The Ising ferromagnet in a field on a two-dimensional net with coordination 4 and 6, from its Lee–Yang zeros

The infinite net has sites A, B, C and D in each cell (r₁,r₂). The bonds are A–B, A–B(−1,0), A–C, A–C(0,−1), B–C, B–C(0,−1), B–D, B–D(0,−1), C–D, C–D(−1,0) and their translates, where a bare letter means cell 0. Relative to all spins up, each bond of unlike spins has weight u = e^(−2βJ) = 3/4, and each down spin z = e^(−2βh) = 1/3. Bound p = lim (ln Z)/N per site.

Bounds are rounded outwards (lower ones down, upper ones up), and the table's gaps come from the printed numbers.

By Lee and Yang all zeros lie at z = e^(iθ), so p is the mean of g(x) = ½ ln(4/9 + (1/3)x) over x = 2 − 2cos θ in [0, 4], and g's derivatives alternate in sign. The cluster expansion p = Σ bₖzᵏ gives cₖ = ⟨cos kθ⟩ = −k bₖ, and then ⟨x⟩ = 2 − 2c₁, ⟨x²⟩ = 6 − 8c₁ + 2c₂, and so on.

A cell has two sites of coordination 4 and two sites of coordination 6, ten bonds, four triangles and six four-rings. Expanding the density of down spins on Weitz's tree of self-avoiding walks gives, per cell of four sites:
4b₁ = 2u⁴ + 2u⁶, so c₁ ≈ −0.2472
4b₂ = 7u⁸ − 6u¹⁰ − 3u¹², so c₂ ≈ −0.1339
4b₃ = 16u¹⁰ − (46/3)u¹² − 30u¹⁴ + 24u¹⁶ + (20/3)u¹⁸, so c₃ ≈ −0.1192
4b₄ = 2u¹⁰ + 28u¹² − 12u¹⁴ − (377/2)u¹⁶ + 188u¹⁸ + 97u²⁰ − 98u²² − (35/2)u²⁴, so c₄ ≈ −0.07161
4b₅ = 12u¹² + 42u¹⁴ + 14u¹⁶ − 700u¹⁸ + (3022/5)u²⁰ + 1256u²² − 1470u²⁴ − 208u²⁶ + 400u²⁸ + (252/5)u³⁰, so c₅ ≈ −0.02893
4b₆ = 2u¹² + 38u¹⁴ + 66u¹⁶ + 22u¹⁸ − 1996u²⁰ + 902u²² + (26647/3)u²⁴ − 9892u²⁶ − 5249u²⁸ + 9180u³⁰ − 174u³² − 1628u³⁴ − 154u³⁶, so c₆ ≈ 0.01032
The next cₖ are about 0.0317, 0.0414, 0.0382.

For k = 0, 1, …, the moments mₖ = ⟨xᵏ⟩ begin 1, 10217/4096, then about 7.70966, 26.0468, 91.9485, 333.027. The means of (4 − x)xᵏ begin 6167/4096, then about 2.26788, 4.79179, 12.2389, 34.7674. These means, and the rules and series below, use the unrounded cₖ.

A Gauss, Radau or Lobatto rule replaces the spectrum by a few weighted nodes with the same moments up to order K, fixing none, one or both ends of x's range as nodes. The others are the roots of a polynomial that is orthogonal under the weight which vanishes at those ends. The rule integrates a Hermite interpolant of g, whose remainder has one sign, so rules with a node at 0 give lower bounds and the others upper bounds.
K = 1: Lobatto gives 0.3764 g(0) + 0.6236 g(4) ≈ −0.153 + 0.179, so p ≥ 0.026.
   Gauss gives g(2.494), so p ≤ 0.122.
K = 2: Radau gives 0.19297 g(0) + 0.8070 g(3.091) ≈ −0.0782 + 0.1568, so p ≥ 0.078.
   Radau gives 0.6038 g(1.506) + 0.3962 g(4) ≈ −0.0166 + 0.1140, so p ≤ 0.098.
K = 3: Lobatto gives 0.10807 g(0) + 0.56878 g(2.1129) + 0.32315 g(4) ≈ −0.04382 + 0.03944 + 0.09296, so p ≥ 0.0885.
   Gauss, from the roots of x² − 4.58155x + 3.71849, gives 0.41767 g(1.0542) + 0.58233 g(3.5274) ≈ −0.04769 + 0.14051, so p ≤ 0.0929.
K = 4: Radau, from the roots of x² − 5.159545x + 5.504961, gives 0.06262 g(0) + 0.4331828 g(1.507268) + 0.50420 g(3.6523) ≈ −0.02539 − 0.01183 + 0.12805, so p ≥ 0.0908.
   Radau, from the roots of x² − 3.6498x + 2.3150, gives 0.3113 g(0.8173) + 0.44091 g(2.8325) + 0.2478 g(4) ≈ −0.0518 + 0.0724 + 0.0713, so p ≤ 0.0919.

Gaps are relative to the last row's midpoint, p ≈ 0.0915.
K | p ≥ | p ≤ | gap/p
5 | 0.09137 | 0.09162 | 0.27%
6 | 0.091504 | 0.091567 | 0.069%
7 | 0.091537 | 0.091554 | 0.019%
8 | 0.0915462 | 0.0915504 | 0.0046%
9 | 0.0915484 | 0.0915496 | 0.0013%
These rules and 9 exact moments took 2 s. The cluster expansion begins with about 0.08240 + 0.007441 + 0.001471 + 0.0002210 ≈ 0.09153. Over a range of z, K = 8 gives:
z | p ≥ | p ≤
1/10 | 0.025430 | 0.025431
1/4 | 0.066678 | 0.066680
1/3 | 0.091546 | 0.091551
1/2 | 0.14642 | 0.14654
3/4 | 0.2430 | 0.2453
9/10 | 0.3060 | 0.3143

The magnetization is M = ⟨(8/9)/(4/9 + (1/3)x)⟩. That function's derivatives have the opposite signs, so the K = 9 rules swap sides and give 0.794676 ≤ M ≤ 0.794697. Using only |cₖ| ≤ 1 beyond order 9 would leave a gap of 4.9×10⁻⁶ in p, 4.1 times the one in the row K = 9.